Quenched free energy of a disordered monomer–dimer gas on a ladder

Dimers cover bonds of an infinite two-leg ladder without sharing sites. A step adds a rung, with weight u for a dimer on it, and x for each dimer from it to the next rung. Steps are independently of type A with u = 4 or B with u = 2, equally likely, and x = 3 throughout. Bound γ = lim ⟨ln Z⟩/N = −βf per step.

Bounds are rounded outwards (lower ones down, upper ones up), as are the least and greatest ratios below. Gaps come from the printed numbers.

The state is the number of dimers that reach forward, 0, 1 or 2. From the old state (row) to the new (column), the transfer matrices are A = [5 6 9; 1 3 0; 1 0 0] and B = [3 6 9; 1 3 0; 1 0 0].

By Jensen, averaging Z itself bounds γ from above: (1/2)A + (1/2)B = [4 6 9; 1 3 0; 1 0 0] has the characteristic polynomial λ³ − 7λ² − 3λ + 27 and top eigenvalue 6.8640, so γ ≤ 1.9263. Multiplying each type's matrix by some c > 0 only adds ⟨ln c⟩ to γ, but can improve this annealed bound (Morita). Annealing shifts the types' frequencies to 0.546 and 0.454, and c = (5, 6) counters that. It gives [43 66 99; 11 33 0; 11 0 0]/2, with eigenvalue 37.4395, and subtracting (1/2) ln 5 + (1/2) ln 6 leaves γ ≤ 1.9222. Such weights on runs of 2, 3 and 4 steps give 1.9221161, 1.9221159 and 1.9221158. From below, ln Z is convex in the entries' logarithms, so each entry may be replaced by its geometric mean: [3.873 6 9; 1 3 0; 1 0 0] has eigenvalue 6.7848, and γ ≥ 1.9146.

End the product of matrices with the column e = (4, 1, 1), which doesn't change γ. A step M after the k steps W multiplies Z by a weighted mean of the ratios of WMe's components to We's, whatever came earlier. So the mean logarithms of the least and greatest ratio bound γ.
k = 0: Ae = (35, 7, 4): 4 to 35/4; Be = (27, 7, 4): 4 to 7. So ln 4 ≤ γ ≤ (1/2) ln(35/4) + (1/2) ln 7, or 1.386 ≤ γ ≤ 2.058.
k = 1: AAe = (253, 56, 35): 253/35 to 35/4; ABe = (213, 48, 27): 213/35 to 48/7; BAe = (183, 56, 35): 61/9 to 35/4; BBe = (159, 48, 27): 53/9 to 48/7. So (1/4) ln(253/35) + (1/4) ln(213/35) + (1/4) ln(61/9) + (1/4) ln(53/9) ≤ γ ≤ (1/2) ln(35/4) + (1/2) ln(48/7), or 1.867 ≤ γ ≤ 2.048.
k = 2: AAAe = (1916, 421, 253): 253/35 to 7.574; AABe = (1596, 357, 213): 213/35 to 51/8; ABAe = (1566, 351, 183): 61/9 to 522/71; ABBe = (1326, 303, 159): 53/9 to 101/16; BAAe = (1410, 421, 253): 253/35 to 470/61; BABe = (1170, 357, 213): 213/35 to 390/61; BBAe = (1200, 351, 183): 61/9 to 400/53; BBBe = (1008, 303, 159): 53/9 to 336/53. The unrounded ratios give 1.867 ≤ γ ≤ 1.935.
k = 3: AAAAe = (14383, 3179, 1916): 7.506 to 7.574; AAABe = (12039, 2667, 1596): 6.283 to 6.335; AABAe = (11583, 2619, 1566): 7.257 to 522/71; AABBe = (9879, 2235, 1326): 6.189 to 745/119; ABAAe = (11853, 2673, 1410): 439/58 to 470/61; ABABe = (9909, 2241, 1170): 367/58 to 390/61; ABBAe = (9753, 2253, 1200): 7.355 to 400/53; ABBBe = (8289, 1917, 1008): 6.251 to 336/53; BAAAe = (10551, 3179, 1916): 7.482 to 7.574; BAABe = (8847, 2667, 1596): 6.274 to 6.335; BABAe = (8451, 2619, 1566): 939/130 to 522/71; BABBe = (7227, 2235, 1326): 803/130 to 745/119; BBAAe = (9033, 2673, 1410): 7.527 to 470/61; BBABe = (7569, 2241, 1170): 6.307 to 390/61; BBBAe = (7353, 2253, 1200): 817/112 to 400/53; BBBBe = (6273, 1917, 1008): 697/112 to 336/53. The unrounded ratios give 1.917 ≤ γ ≤ 1.934.

Gaps are relative to the plain annealed bound's excess over the last row's midpoint, 0.0042.
k | sequences | γ ≥ | γ ≤ | gap | time
3 | 16 | 1.917 | 1.934 | 405% | <0.01 s
4 | 32 | 1.9174 | 1.9234 | 143% | <0.01 s
5 | 64 | 1.9217 | 1.9231 | 33% | <0.01 s
6 | 128 | 1.92171 | 1.92223 | 12% | <0.01 s
7 | 256 | 1.92208 | 1.92220 | 2.9% | <0.01 s
8 | 512 | 1.922082 | 1.922126 | 1.0% | <0.01 s
10 | 2,048 | 1.9221128 | 1.9221166 | 0.090% | 0.01 s
12 | 8,192 | 1.92211547 | 1.92211580 | 0.0079% | 0.05 s

The periodic chain AB = [30 48 45; 6 15 9; 3 6 9] grows at 1.9160 per step, below γ. Long pure stretches, with eigenvalues 7.5229 and 6.2702, give 1.9269, above γ.